Two-photon Rabi model with a Stark term: bounds on ⟨σz⟩

A doublet (σz = ±1, σ₊ = σ₋† = |↑⟩⟨↓|) couples to an untruncated oscillator a. In units of a's quantum,
H = a†a + 0.5σz − 0.5σz a†a + 0.3(a² + a†²)(σ₊ + σ₋).
Enclose ⟨σz⟩ in the lowest of the states that H connects to |1,↓⟩ (one quantum).

Bounds are rounded outwards (lower ones down, upper ones up), and pivots are rounded down. Widths come from the printed numbers.

a²σ₊ annihilates |1,↓⟩, and a†²σ₊ and a†²σ₋ alternately generate |1,↓⟩, |3,↑⟩, |5,↓⟩, |7,↑⟩, |9,↓⟩, …. In this chain d(n) = ⟨n|H|n⟩ and β(n) = ⟨n−1|H|n⟩², counting sites from 0.
|4j+1,↓⟩: d(2j) = (4j+1) − 0.5 + 0.5(4j+1) = 6j + 1, β(2j) = 0.09(4j+1)(4j).
|4j+3,↑⟩: d(2j+1) = (4j+3) + 0.5 − 0.5(4j+3) = 2j + 2, β(2j+1) = 0.09(4j+3)(4j+2).
Thus d = 1, 2, 7, 4, 13, 6, 19, 8, … and β = 0, 0.54, 1.8, 3.78, 6.48, 9.9, 14.04, 18.9, ….

The lowest state is a trial state for H + εσz, whose lowest level therefore obeys E(ε) ≤ E(0) + ε⟨σz⟩. So E(0) is needed from above, and E(±ε) from below. The state ψ = (200, −130, 34, −23, 5, −3) has Σψ² = 58619 and Σdψ² = 40000 + 33800 + 8092 + 2116 + 325 + 54 = 84387, and the links subtract 2(26000√0.54 + 4420√1.8 + 782√3.78 + 115√6.48 + 15√9.9) ≥ 53792.7, so ⟨H⟩ ≤ (84387 − 53792.7)/58619 ≤ 0.522. Its own value of σz, (−40000 + 16900 − 1156 + 529 − 25 + 9)/58619 ≈ −0.405, is no bound.

For ε = 0.05, d(2j) = 6j + 0.95 and d(2j+1) = 2j + 2.05. For any weight q > 0, a link can lower the energy by at most qψ(n)² + (β/q)ψ(n−1)², by a completed square. So H ≥ diag R, with R(n) = d(n) − q(n) − β(n+1)/q(n+1) and q(0) = 0. The weights q(2j) = 4j+1 and q(2j+1) = 0.3(4j+3) give, for n ≥ 1,
R(2j) = 6j + 0.95 − (4j+1) − 0.3(4j+2) = 0.8j − 0.65,
R(2j+1) = 2j + 2.05 − 0.3(4j+3) − 0.09(4j+4) = 0.44j + 0.79.
Beyond site 5, R(n) ≥ R(6) = 1.75 ≥ x = 0.5001, so there the pivots of H − x, eliminated inwards by p(n) = d(n) − x − β(n+1)/p(n+1), are at least q(n). From q(6) = 13, rounding down:
p(5): 5.5499 − 14.04/13 → 4.4699
p(4): 12.4499 − 9.9/4.4699 → 10.235
p(3): 3.5499 − 6.48/10.235 → 2.9167
p(2): 6.4499 − 3.78/2.9167 → 5.1539
p(1): 1.5499 − 1.8/5.1539 → 1.2006
p(0): 0.4499 − 0.54/1.2006 → 0.0001
All are positive, so E(0.05) ≥ 0.5001.

For ε = −0.05, d(2j) = 6j + 1.05 and d(2j+1) = 2j + 1.95. The same q gives R(2j) = 0.8j − 0.55 and R(2j+1) = 0.44j + 0.69. Beyond site 5, R(n) ≥ R(6) = 1.85 ≥ x = 0.5404, and from q(6) = 13:
p(5): 5.4096 − 14.04/13 → 4.3296
p(4): 12.5096 − 9.9/4.3296 → 10.223
p(3): 3.4096 − 6.48/10.223 → 2.7757
p(2): 6.5096 − 3.78/2.7757 → 5.1477
p(1): 1.4096 − 1.8/5.1477 → 1.0599
p(0): 0.5096 − 0.54/1.0599 → 0.0001
So E(−0.05) ≥ 0.5404.

Hence ⟨σz⟩ ≥ (0.5001 − 0.522)/0.05 = −0.438 and ⟨σz⟩ ≤ (0.522 − 0.5404)/0.05 = −0.368. With more digits in the energies:
last site kept | ε | lower | upper | width/range of σz
2 | ±0.1 | −0.76 | −0.04 | 0.36
2 | ±0.01 | −3.49 | 2.69 | 3.1
2 | ±0.001 | −31.3 | 30.5 | 31
5 | ±0.1 | −0.46 | −0.34 | 0.060
5 | ±0.01 | −0.433 | −0.374 | 0.030
5 | ±0.001 | −0.65 | −0.16 | 0.25
13 | ±0.1 | −0.46 | −0.34 | 0.060
13 | ±0.01 | −0.409 | −0.398 | 0.0055
13 | ±0.001 | −0.4042 | −0.4030 | 6.0e-4

The curvature −E″(0) ≈ 1.0 adds about 1.0|ε| to the width at small ε, while errors in the energies are divided by |ε|. From the row with last site 13 and ε = ±0.001, −0.4042 ≤ ⟨σz⟩ ≤ −0.4030.